A band-filling lower bound for the Kondo lattice model on the checkerboard lattice at n = 1

Spin-½ electrons move on an infinite two-dimensional lattice with sites A and B in each cell. Each site i also has a localized spin ½, labelled i′. Each cell's bonds, with the far end's cell offset in brackets, are of two types:
  α (sides): A–B, A–B(1,0), B–A(0,1), A–B(1,−1), with t = 1
  β (diagonals): A–A(1,0), B–B(0,1), with t = 0.5
Each site has six bonds.

  H = −Σ_bonds t T_ij + Σ_sites J_K S_i·S_i′,

with T_ij = Σ_σ (c†_iσ c_jσ + h.c.), n_i = n_i↑ + n_i↓ and S_i the spin at i. Here J_K = 0.5. There is n = 1 electron per site, and e is the ground-state energy per site. How well does Pauli's principle for composite fermions bound e?

Bounds are rounded outwards (lower ones down, upper ones up). Gaps and percentages come from the printed numbers.

All sites are equivalent, so a ground state averaged over lattice symmetries and spin rotations has ⟨n_iσ⟩ = 1/2. Let F_i = (S_i′·σ)c_i, with σ the Pauli matrices, and y = S_i·S_i′. Summed over spin, c†F = 2y and F†F = (3/4)n_i − 2y. The mean anticommutators are 1 for c and 3/4 − 2⟨y⟩ for F, with no cross term, and ⟨y⟩ ≥ −3/4 makes the latter at most 9/4. For any μ and λ, H − (μ − 3λ/4)N is a quadratic form in (c, F), and each level ε of the hopping matrix gives it the block [[ε − μ, 0.125 + λ/2], [0.125 + λ/2, λ]]. Since 0 ≤ A†A ≤ {A, A†} for any sum A of these operators, the matching block of occupations lies between 0 and diag(1, 9/4). Its least energy f is the sum of the negative eigenvalues of that diagonal matrix times the form's block. They solve E² − τE + D = 0, with τ the product's trace and D its determinant. With both spins,
  e ≥ μ − 0.75λ + 2 avg f(ε),
where avg is the mean over the levels.

At wave vector k the levels solve ε² + (cos k₁ + cos k₂)ε − 4 − 4 cos k₁ − 4 cos k₂ − 1.5 cos(k₁ + k₂) − 1.5 cos(k₁ − k₂) = 0. Let w sum the products of t over the walks of j steps from A to each site. By j:
    1: 1 on B(0,−1), B, B(1,−1), B(1,0); 0.5 on A(−1,0), A(1,0). Σw² = 4.5.
    2: 4.5 on A; 2 on 4 sites; 1 on 8 sites; 0.5 on 8 sites; 0.25 on A(−2,0), A(2,0). Σw² = 46.375.
    3: 10.25 on 4 sites; 6 on A; 5.375 on A(−1,0), A(1,0); 4 on A(0,−1), A(0,1); 3.5 on 8 sites; 3 on 4 sites; 2 on A(−2,0), A(2,0); 1.25 on 4 sites; 1 on 6 sites; 0.5 on 4 sites; 0.25 on 8 sites; 0.125 on A(−3,0), A(3,0). Σw² = 701.8125.
    4: 46.375 on A; 31.5 on A(−1,0), A(1,0); 30.5 on A(0,−1), A(0,1); 25.25 on 4 sites; 21 on 4 sites; 13.75 on 8 sites; 10.25 on A(−2,0), A(2,0); 8 on A(0,−2), A(0,2); 6.5 on 4 sites; 6.25 on 4 sites; 5.5 on 4 sites; 3.25 on 8 sites; 1.5 on 6 sites; 1.125 on 8 sites; 0.75 on 4 sites; 0.5 on A(0,−3), A(0,3); 0.25 on 4 sites; 0.125 on 8 sites; 0.0625 on A(−4,0), A(4,0). Σw² ≈ 12718.
The moment M_j = avg ε^j is (−1)^j w at the start, and M_2j = Σw². These and longer walks give M_1 = 0, M_2 = 4.5, M_3 = −6, M_4 = 46.375, M_5 = −132.5, M_6 = 701.8125, M_7 = −2665.25 and M_8 ≈ 12718. Numbers marked ≈ are rounded from exact fractions, which the later steps use.

A site's |t| add up to 5, so x = ε/5 lies in [−1, 1], and any polynomial p(x) ≤ f there gives a bound. It suffices that p ≤ 0, p ≤ τ and p² − τp + D ≥ 0, which exact root isolation confirms. The mean of x^j is M_j/5^j.
  μ = 0, λ = 0: τ = ε, D = −9/256, p = −2.902x² + 2.5x − 0.555, and 0 + 2(−0.555 − 2.902 × 0.18) gives e ≥ −2.1548.
  μ = 0.8, λ = 0: τ = ε − 0.8, D = −9/256, p = −1.351x⁴ − 3.34x³ − 2.85x² + 4.014x − 0.935, and 0.8 + 2(−0.935 − 2.85 × 0.18 − 3.34 × (−0.048) − 1.351 × 0.0742) gives e ≥ −1.9759.
  μ = 0.4, λ = 0: τ = ε − 0.4, D = −9/256, p = −2.618x⁶ + 1.264x⁵ + 5.149x⁴ − 1.708x³ − 4.788x² + 3.289x − 0.598, and 0.4 + 2(−0.598 − 4.788 × 0.18 − 1.708 × (−0.048) + 5.149 × 0.0742 + 1.264 × (−0.0424) − 2.618 × 0.044916) gives e ≥ −1.9340.
For the last, with each entry rounded from its exact value:
ε | τ | D | roots | f | p
−5 | −5.400 | −0.035 | −5.407, 0.007 | −5.407 | −5.700
−3.75 | −4.150 | −0.035 | −4.158, 0.008 | −4.158 | −4.174
−2.5 | −2.900 | −0.035 | −2.912, 0.012 | −2.912 | −2.985
−1.25 | −1.650 | −0.035 | −1.671, 0.021 | −1.671 | −1.675
0 | −0.400 | −0.035 | −0.474, 0.074 | −0.474 | −0.598
1.25 | 0.850 | −0.035 | −0.040, 0.890 | −0.040 | −0.081
2.5 | 2.100 | −0.035 | −0.017, 2.117 | −0.017 | −0.044
3.75 | 3.350 | −0.035 | −0.010, 3.360 | −0.010 | −0.082
5 | 4.600 | −0.035 | −0.008, 4.608 | −0.008 | −0.010

Upper bounds come from trial states. Uncorrelated sites, filled at random so as to minimize just the on-site terms, have energy −0.375. A Fermi sea among frozen local spins (hardly any net spin) gives e ≤ −1.7620. Separate strips holding 2/3 of the bonds, in matrix-product states of bond dimension 50, give e ≤ −1.4695. A gap is the distance from a lower bound to −1.7620, relative to the energy −0.375 + 1.7620 = 1.3870 gained over the uncorrelated sites.

Higher degrees use longer walks:
highest degree allowed | μ | λ | lower bound | gap | seconds
2 | 0 | 0 | −2.1548 | 28% | 0.1
4 | 0.8 | 0 | −1.9759 | 15% | 0.1
6 | 0.4 | 0 | −1.9340 | 12% | 0.2
8 | 0.54 | 0.02 | −1.8514 | 6.4% | 0.2
12 | 0.58 | 0.02 | −1.8375 | 5.4% | 0.4
16 | 0.63 | 0.03 | −1.8297 | 4.9% | 0.4
24 | 0.65 | 0.01 | −1.8262 | 4.6% | 0.9

Bounding the two parts of H separately gives −1.7681 for the free band (at degree 24) and −0.375 for the on-site term, or −2.1431 together, a gap of 27%. The table's last row closes 83% of that. With λ = 0, which leaves out the identity for F†F, degree 24 gives −1.8354 in place of −1.8262.

Anderson's bound instead spreads one cell of H − μN over equivalent terms of an operator h on the sites A01 B10 A11 B11, numbered from 1, and takes its lowest level over all particle numbers. Sites are named by position, so B10 is site B of cell (1,0). The best weights, at μ = 0.9, round to
  h = −4(T_12 + T_14 + T_23 + T_34)/4 − (T_13 + T_24)/2 + (S_1·S_1′ + S_2·S_2′ + S_3·S_3′ + S_4·S_4′)/4 − 1.8(n_1 + n_2 + n_3 + n_4)/4.
With 0, 1, 2, … electrons the lowest levels are about 0.00, −3.05, −5.91, −5.99, −6.070, −5.91, −5.73, −4.75, −3.60. The proved minimum gives e ≥ [−6.0701 + 0.9 × 2]/2 ≥ −2.1351.
Below, n varies, and new upper bounds are from mean-field states.
n | separate parts | degree 24 | cluster | upper bound
1/4 | −1.0813 | −1.0003 | −1.2991 | −0.9841
1/2 | −1.7284 | −1.5660 | −2.5042 | −1.5348
3/4 | −2.0830 | −1.8364 | −2.3225 | −1.7957
1 | −2.1431 | −1.8262 | −2.1351 | −1.7620
The cluster never beats the degree-24 bound here.

Result: −1.8262 ≤ e ≤ −1.7620, a gap of 4.6%. The lower bound comes from band filling at degree 24, by a separate certificate that is not shown.